Lower bounds from smaller clusters, for p p e⁺ e⁻ e⁻

Five point charges move in continuous three-dimensional space, with H = Σ pᵢ²/2mᵢ + Σᵢ<ⱼ qᵢqⱼ/rᵢⱼ and ħ = 1. Particles 1 to 5 are p, p, e⁺, e⁻, e⁻, with charges +1, +1, +1, −1, −1 and masses 1836.15, 1836.15, 1, 1, 1 in electron masses, so that energies are in hartree. Only Coulomb forces act, and nothing decays. E is the bottom of the spectrum, at zero total momentum, with identical particles symmetric in space. Labels such as 14 name groups of particles. Bound E by splitting H.

Bounds are rounded outwards (lower ones down, upper ones up), with each ν in the sums over pairs rounded down. Gaps, and percentages of them, come from the printed numbers.

If H is split into pieces, E is at least the sum of their ground energies. An attraction −g/r with kinetic energy νk²/2, where the momentum k is conjugate to the separation, has the ground energy −g²/(2ν). An isolated pair has ν = 1/mᵢ + 1/mⱼ:
attracting pairs | g | ν | energy alone
14, 15, 24, 25 | 1 | 1/1836.15 + 1 | −0.4997
34, 35 | 1 | 2 | −0.25

Drop the repulsions (12, 13, 23, 45) and divide each particle's kinetic energy equally among its attractions. Rounded down, the pairs get ν₁₄ = ν₁₅ = ν₂₄ = ν₂₅ = 0.3336; ν₃₄ = ν₃₅ = 5/6, so E ≥ −½[4 × 1/0.3336 + 2 × 1/(5/6)] ≥ −7.1953. Better, particle 1 gives 0.5 to 14 and 0.5 to 15; 2 gives 0.5 to 24 and 0.5 to 25; 3 gives 0.5 to 34 and 0.5 to 35; 4 gives 0.5 to 14 and 0.5 to 24; 5 gives 0.5 to 15 and 0.5 to 25. Then ν₁₄ = ν₁₅ = ν₂₄ = ν₂₅ = 0.5002; ν₃₄ = ν₃₅ = 0.5, and E ≥ −½[4 × 1/0.5002 + 2 × 1/0.5] ≥ −5.9985.

At zero total momentum p₁ can be eliminated, and any combination Σcₙpₙ with cⱼ − cᵢ = 1 (and c₁ = 0) is conjugate to the separation of i and j. A semidefinite program picks
k₁₄ = 0.0238p₂ + 0.1575p₃ + p₄ + 0.0218p₅, ν₁₄ = 0.48
k₁₅ = 0.0238p₂ + 0.1575p₃ + 0.0218p₄ + p₅, ν₁₅ = 0.48
k₂₄ = −0.0238p₂ + 0.1338p₃ + 0.9762p₄ − 0.0019p₅, ν₂₄ = 0.48
k₂₅ = −0.0238p₂ + 0.1338p₃ − 0.0019p₄ + 0.9762p₅, ν₂₅ = 0.48
k₃₄ = −0.7422p₃ + 0.2578p₄ − 0.0415p₅, ν₃₄ = 0.869
k₃₅ = −0.7422p₃ − 0.0415p₄ + 0.2578p₅, ν₃₅ = 0.869
To four decimals, Σνk² is 0.0011p₂² + 0.9984p₃² + 0.9969p₄² + 0.9969p₅² + 0.0011p₂·p₃ + 0.0011p₂·p₄ + 0.0011p₂·p₅ + 0.0006p₃·p₄ + 0.0006p₃·p₅ + 0.0011p₄·p₅, and twice the kinetic energy is 0.0011p₂² + 1.0005p₃² + 1.0005p₄² + 1.0005p₅² + 0.0011p₂·p₃ + 0.0011p₂·p₄ + 0.0011p₂·p₅ + 0.0011p₃·p₄ + 0.0011p₃·p₅ + 0.0011p₄·p₅. Unrounded, the latter minus the former is positive semidefinite. So E ≥ −½[4 × 1/0.48 + 2 × 1/0.869] ≥ −5.3175.

A triple can also keep part of a repulsion. Each takes a positive part of the kinetic form, which fixes its three ν (rounded here, with their shares of the isolated values; the rest of each is spent in triples that lack that pair). Its energy is at least inf (hφ)/φ for its Hamiltonian h and any φ > 0 (Barta). Here log φ is a polynomial of 255 terms in compactified distances, and Bernstein expansions verify the infimum. With optimized shares:
145 (and likewise 245): potential −0.38/r₁₄ − 0.38/r₁₅ + 0.41/r₄₅, with ν₁₄ = 0.2096 (21%), ν₁₅ = 0.2096 (21%), ν₄₅ = 0.3164 (16%). Its pair 14 alone would have −0.3445, and the triple is above −0.34876.
345: potential −0.15/r₃₄ − 0.15/r₃₅ + 0.18/r₄₅, with ν₃₄ = 0.2539 (13%), ν₃₅ = 0.2539 (13%), ν₄₅ < 0.0001. Its pair 34 alone would have −0.04431, and the triple is above −0.04566.
124 (and likewise 125): potential −0.41/r₁₄ − 0.41/r₂₄ + 0.5/r₁₂, with ν₁₄ = 0.3185 (32%), ν₂₄ = 0.3185 (32%), ν₁₂ < 0.0001. Its pair 14 alone would have −0.2639, and the triple is above −0.26844.
134 (and likewise 135, 234, 235): potential −0.21/r₁₄ − 0.425/r₃₄ + 0.5/r₁₃, with ν₁₄ = 0.1391 (14%), ν₃₄ = 0.5699 (28%), ν₁₃ = 0.1458 (15%). Its pair 34 alone would have −0.1585, and the triple is above −0.15950.
So E ≥ −2 × 0.34876 − 0.04566 − 2 × 0.26844 − 4 × 0.15950 ≥ −1.9181.

From above, the separately calculated fragments 1245 + 3 give E ≤ −1.1628, which 300 correlated Gaussians don't improve. Relative to that energy:
pieces | E ≥ | gap | seconds
pairs, equal shares | −7.1953 | 519% | –
pairs, tuned shares | −5.9985 | 416% | –
pairs, mixed momenta | −5.3175 | 357% | 0.03
triples | −1.9181 | 65% | 100
Thus −1.9181 ≤ E ≤ −1.1628, from the row for triples. Triples close 82% of the gap that pairs leave.

The rest is uncertified. The triples' own trial energies add up to −1.8986, so up to about 2.6% of their gap comes from bounding them, and the rest from the splitting. The last column is the loss, relative to |E|, of the best splitting without that triple and its copies.
triple | loss without it
145 (×2) | 15%
345 | under 0.5%
124 (×2) | 82%
134 (×4) | 40%